Order of two Bloch levels at k = (1/2, 1/2, 0) in a rhombohedral lattice with space group R3̄c

A particle in the infinite continuum has H = −∇² + V, with

V = 0.6 C₁ + 0.3 C₂
C₁ = cos(x − 2z) + cos(y + 2z) + cos(x − y + 2z)
C₂ = cos(3x − 2y − z) − cos(3x − y + z) − cos(2x − 3y − z) + cos(2x + y + z) + cos(x − 3y + z) − cos(x + 2y − z)

The coordinates are the phases bᵢ·r of the conventional cell's reciprocal basis, so ∇² = ∂x² + ∂x∂y + ∂y² + 0.75∂z², with energies in units of ħ²b₁²/2m. Reciprocal vectors G = (h, j, l) have integer entries with j + l − h divisible by 3, and |G|² = h² + hj + j² + 0.75l².

At Bloch vector k = (1/2, 1/2, 0), sector A is even under (x, y, z) → (−x, −y, −z) and (−y, −x, z + π). Sector B is even under (−x, −y, −z), and odd under (−y, −x, z + π). Bound their lowest levels, E_A and E_B, and Δ = E_B − E_A.

Bounds are rounded outwards (lower ones down, upper ones up), and each term in a sum's upper bound is rounded up. Percentages and bounds on Δ come from the printed numbers.

Term by term V ≥ −(0.6×3 + 0.3×6) = −3.6, and subdividing the cell proves V ≥ v = −2.27.

Sector A has symmetrized waves of kinetic energy 0.75, 2.25, 2.5, …, of which nine are needed.

function | kinetic energy t | mean square
f₁ = cos(x/2 + y/2) | 0.75 | 1/2
f₂ = cos(x/2 − y/2 − 2z) | 3.25 | 1/2
f₃ = cos(3x/2 + y/2 + z) − cos(x/2 + 3y/2 − z) | 4 | 1
f₄ = cos(3x/2 − y/2 + 2z) + cos(x/2 − 3y/2 + 2z) | 4.75 | 1
f₅ = cos(5x/2 − 3y/2 + z) − cos(3x/2 − 5y/2 + z) | 5.5 | 1
f₆ = cos(3x/2 + y/2 − 2z) + cos(x/2 + 3y/2 + 2z) | 6.25 | 1
f₇ = cos(7x/2 − 3y/2 − z) − cos(3x/2 − 7y/2 − z) | 10 | 1
f₈ = cos(7x/2 − y/2 + z) − cos(x/2 − 7y/2 + z) | 11.5 | 1
f₉ = cos(5x/2 + 3y/2 + z) − cos(3x/2 + 5y/2 − z) | 13 | 1

C₁f₁ = f₂ + (1/2) f₄ + (1/2) f₆
C₂f₁ = (1/2) f₃ − (1/2) f₅ + (1/2) f₇ − (1/2) f₈ + (1/2) f₉
Vf₁ = 0.6 f₂ + 0.15 f₃ + 0.3 f₄ − 0.15 f₅ + 0.3 f₆ + 0.15 f₇ − 0.15 f₈ + 0.15 f₉

So f₁ has energy θ = 0.75, and squared couplings (after normalization) w₂ = 0.6² = 0.36, w₃ = 0.15²×2 = 0.045, w₄ = 0.3²×2 = 0.18, w₅ = 0.15²×2 = 0.045, w₆ = 0.3²×2 = 0.18, w₇ = 0.15²×2 = 0.045, w₈ = 0.15²×2 = 0.045 and w₉ = 0.15²×2 = 0.045. W = V − v is nonnegative with mean 2.27 in f₁, so Cauchy–Schwarz gives W ≥ |Wf₁⟩⟨Wf₁|/⟨f₁, Wf₁⟩ (Aronszajn). This rank-one term lifts the lowest level of −∇² + v from −1.52 to at least E, for any E between that and the next level, −0.02, at which Σ w/(t + v − E) ≤ 2.27²/(E + 1.52) − 2.27. At E = −0.03 the left side is 0.36/1.01 + 0.045/1.76 + 0.18/2.51 + 0.045/3.26 + 0.18/4.01 + 0.045/7.76 + 0.045/9.26 + 0.045/10.76 ≤ 0.357 + 0.026 + 0.072 + 0.014 + 0.045 + 0.006 + 0.005 + 0.005 = 0.530 and the right is at least 1.188, so E_A ≥ −0.03. V averages 0 in f₂, so f₁ + u f₂ has energy (0.75 + 1.2 u + 3.25 u²)/(1 + u²), and u = −0.23 gives E_A ≤ 0.62.

Sector B starts at t = 1, 2.5, 4, …, of which nine are needed.

function | t | mean square
g₁ = cos(x/2 − y/2 + z) | 1 | 1/2
g₂ = cos(3x/2 − y/2 − z) + cos(x/2 − 3y/2 − z) | 2.5 | 1
g₃ = cos(5x/2 − y/2) − cos(x/2 − 5y/2) | 5.25 | 1
g₄ = cos(x/2 + y/2) cos 3z | 7.5 | 1/4
g₅ = cos(5x/2 − 3y/2 − 2z) − cos(3x/2 − 5y/2 − 2z) | 7.75 | 1
g₆ = cos(3x/2 − 3y/2 + 3z) | 9 | 1/2
g₇ = cos(7x/2 − 5y/2) − cos(5x/2 − 7y/2) | 9.75 | 1
g₈ = cos(5x/2 + y/2 + 2z) − cos(x/2 + 5y/2 − 2z) | 10.75 | 1
g₉ = cos(7x/2 − 3y/2 + 2z) − cos(3x/2 − 7y/2 + 2z) | 12.25 | 1

C₁g₁ = (1/2) g₁ + (1/2) g₂ + g₄ + (1/2) g₆
C₂g₁ = −(1/2) g₃ + (1/2) g₅ + (1/2) g₇ + (1/2) g₈ − (1/2) g₉
Vg₁ = 0.3 g₁ + 0.3 g₂ − 0.15 g₃ + 0.6 g₄ + 0.15 g₅ + 0.3 g₆ + 0.15 g₇ + 0.15 g₈ − 0.15 g₉

Here θ = 1 + 0.3 = 1.3, and w₂ = 0.3²×2 = 0.18, w₃ = 0.15²×2 = 0.045, w₄ = 0.6²/2 = 0.18, w₅ = 0.15²×2 = 0.045, w₆ = 0.3² = 0.09, w₇ = 0.15²×2 = 0.045, w₈ = 0.15²×2 = 0.045 and w₉ = 0.15²×2 = 0.045. Now W has mean 2.57, and E = 0.14 lies between −1.27 and 0.23. The sum is 0.18/0.09 + 0.045/2.84 + 0.18/5.09 + 0.045/5.34 + 0.09/6.59 + 0.045/7.34 + 0.045/8.34 + 0.045/9.84 ≤ 2.000 + 0.016 + 0.036 + 0.009 + 0.014 + 0.007 + 0.006 + 0.005 = 2.093, against 2.57²/1.41 − 2.57 ≥ 2.114, so E_B ≥ 0.14. V averages 0 in g₂, so g₁ + u g₂ has energy (1.3 + 1.2 u + 5 u²)/(1 + 2 u²), and u = −0.22 gives E_B ≤ 1.17.

So far −0.48 ≤ Δ ≤ 1.2, which leaves the order open. Now let P project on a sector's n functions of least kinetic energy, listed above or not. Ritz's upper bound ignores the rest. Schur's lower bound keeps the couplings to them, but lowers V to −2.27 among them. Aronszajn's lowers W = V + 2.27 ≥ 0 to WP(PWP)⁻¹PW, and also bounds the second level, which Temple's inequality needs.

sector | n | Ritz (upper) | Schur | Aronszajn | Temple | (upper − best lower)/splitting | time
A | 1 | 0.75 | −0.03 | −0.03 | no bound | 132% | 3 ms
A | 3 | 0.75 | 0.11 | 0.23 | −0.91 | 88% | 4 ms
A | 7 | 0.552 | 0.458 | 0.464 | 0.229 | 15% | 4 ms
A | 16 | 0.503 | 0.488 | 0.488 | 0.403 | 2.5% | 5 ms
A | 36 | 0.49094 | 0.49072 | 0.49072 | 0.48806 | 0.037% | 8 ms
A | 80 | 0.4907501 | 0.4907440 | 0.4907441 | 0.4906138 | 0.0010% | 17 ms
B | 1 | 1.30 | 0.07 | 0.14 | −14.66 | 197% | 4 ms
B | 3 | 1.17 | 1.03 | 1.04 | 0.69 | 22% | 4 ms
B | 7 | 1.136 | 1.058 | 1.061 | 0.792 | 13% | 5 ms
B | 16 | 1.0852 | 1.0784 | 1.0785 | 1.0366 | 1.1% | 6 ms
B | 37 | 1.07984 | 1.07959 | 1.07960 | 1.07649 | 0.041% | 9 ms
B | 82 | 1.0796228 | 1.0796174 | 1.0796174 | 1.0795004 | 0.00092% | 20 ms

Hence 0.5888673 ≤ Δ ≤ 0.5888787, and A is lower. Among all the levels at this k (uncertified), E_A is band 1 and E_B is band 4.

First-order perturbation theory gives Δ = 0.55. Second order gives 0.75 − 0.36/2.5 − 0.045/3.25 − 0.18/4 − 0.045/4.75 − 0.18/5.5 − 0.045/9.25 − 0.045/10.75 − 0.045/12.25 ≈ 0.4922 for A, which is provably too high, by about 0.25% of |Δ|. For B it gives 1.3 − 0.18/1.5 − 0.045/4.25 − 0.18/6.5 − 0.045/6.75 − 0.09/8 − 0.045/8.75 − 0.045/9.75 − 0.045/11.25 ≈ 1.1100, which is provably too high, by about 5.2% of |Δ|.

Against E_A ≈ 0.4907, at n = 7 the Ritz value, 0.5514, is 0.0607 too high and the Schur bound, 0.4588, is 0.0319 too low. The omitted part of the state has mean kinetic energy 7.1 and mean potential −0.2 (uncertified), where the bound assumes −2.27. Giving every omitted function the least of their kinetic energies, 5.5, makes the Schur bound 0.4024, which multiplies its error by 2.8. Using the floor −3.6 instead makes the Schur bound 0.4075, which multiplies its error by 2.6.